Ground-state bootstrap of a Kerr oscillator and one linear mode

Bosonic modes a and b have, with no cut-off on the number of quanta,
  H = a†²a² − 2a†a + 2b†b − 0.5(a†²b + b†a²).
Bound its lowest eigenvalue E₀ on both sides.

Bounds, including derived ones, are rounded outwards (lower ones down, upper ones up). Widths, growth factors and percentages come from the printed numbers.

H conserves a†a + 2b†b. Means are taken in a ground state, averaged over all phase rotations that fix H and complex conjugation, so they are real. The equations of motion are
  [a, H] = 2a†a² − a†b − 2a
  [b, H] = −0.5a² + 2b
Stationarity, ⟨[O, H]⟩ = 0, gives
  O = b†a²: 4⟨a†b†a³⟩ + 0.5⟨a†²a²⟩ − 2⟨a†b†ab⟩ − 4⟨b†a²⟩ − ⟨b†b⟩ = 0
No operator lowers the ground energy, so ⟨O†[H, O]⟩ ≥ 0:
  O = a: −2⟨a†²a²⟩ + ⟨b†a²⟩ + 2⟨a†a⟩ ≥ 0
  O = a†: 2⟨a†²a²⟩ − ⟨b†a²⟩ + 2⟨a†a⟩ − 2 ≥ 0
  O = b: 0.5⟨b†a²⟩ − 2⟨b†b⟩ ≥ 0
  O = b†: −0.5⟨b†a²⟩ + 2⟨b†b⟩ + 2 ≥ 0
  O = a†a: 2⟨b†a²⟩ ≥ 0
  O = a†b: 2⟨a†²b†a²b⟩ + 0.5⟨a†b†a³⟩ − ⟨b†²a²b⟩ + 0.5⟨b†a²⟩ − 4⟨b†b⟩ ≥ 0

A product of two consecutive integers is nonnegative, so it may be subtracted:
  H − 0.74(a†a − 1)(a†a − 2) − 0.13(a†a − 2)(a†a − 3) = 0.13a†²a² − 0.5(a†²b + b†a²) + 2b†b − 2.26
This equals −2.26 + v†Gv, where the positive pivots of G's Gaussian elimination show that it is a sum of squares:
  v = (a², b), G = [0.13, −0.5; −0.5, 2], pivots ≈ 0.13, 0.077
So E₀ ≥ −2.26. With squares only, the optimum has ⟨(a†a − 1)(a†a − 2)⟩ = −0.23, which no whole number of quanta allows. Imposing (a†a − 1)(a†a − 2) ≥ 0 and (a†a − 2)(a†a − 3) ≥ 0, chosen near the mean number of quanta that diagonalization gives, closes 46% of its distance from the best upper bound found below.

By themselves, squares O†O with O above weight 2 add nothing, since their leading terms can't cancel. They count in the rows that impose both ⟨O†O⟩ ≥ 0 and ⟨O†[H, O]⟩ ≥ 0, which do not use the products. The weights are 1 for a and 2 for b. The table has the least and greatest ⟨H⟩ that the constraints allow, for all O up to a weight, from exactly checked semidefinite duals. The width between them is relative to 0.978, the best upper bound's gain over the best coherent state, whose energy is about −1.143.

constraints | free moments | lower | upper | width | seconds
squares only | 4 | −2.362 | none | — | 0.03
squares and such products | 4 | −2.251 | none | — | 0.03
both, weight 2 | 5 | −2.362 | −0.499 | 1.9 | 0.08
both, weight 3 | 9 | −2.362 | −0.513 | 1.9 | 0.1
both, weight 4 | 13 | −2.121320344 | −2.042 | 0.081 | 0.2
both, weight 5 | 19 | −2.121320344 | −2.121320343 | 1.0×10⁻⁹ | 0.3

A trial state with 30 oscillator states a mode gives E₀ ≤ −2.121320343. With constraints left out at weight 4, and a looser tolerance that alone can cost up to 10⁻⁸, each bound's distance from the opposite end of the best interval, [−2.121320344, −2.121320343], grows by the factor in brackets:

restriction | lower | upper
O above weight 2 only annihilates | −2.362 (×2.4×10⁸) | −0.499 (×20)
O above weight 2 has at most one creation operator | −2.298 (×1.8×10⁸) | −0.693 (×18)
no O above weight 2 mixes modes | −2.362 (×2.4×10⁸) | −0.499 (×20)
⟨O†[H, O]⟩ ≥ 0 only to weight 3, stationarity kept | −2.121320346 (×3.0) | −1.951 (×2.1)
⟨O†O⟩ only to weight 3 | −2.362 (×2.4×10⁸) | −1.716 (×5.1)

With ⟨H⟩ at most the trial state's energy, the constraints bound other means, beside uncertified values.

mean of | certified at weight 4 | an optimum with squares only
a†a | [1.94280, 1.94281] | 1.64
b†b | [0.02859, 0.02860] | 0.066
a†²a² | [1.94280, 1.94281] | 1.06
a†b†ab | [−0.00001, 0.00001] | not fixed

The best coherent state, rounded to a = 1.1 and b = 0.3, gives E₀ ≤ −1.138. On the Fock states |0, 1⟩, |2, 0⟩,
  H = [2, −0.5√2; −0.5√2, −2],
and the vector (0.17, 1) gives E₀ ≤ −2.12131. The ratio ⟨a†²a²⟩/⟨a†a⟩² is in [0.5147, 0.5148], so the number distribution is narrower than Poisson's. The covariance of a†a and b†b is negative, in [−0.05558, −0.05553].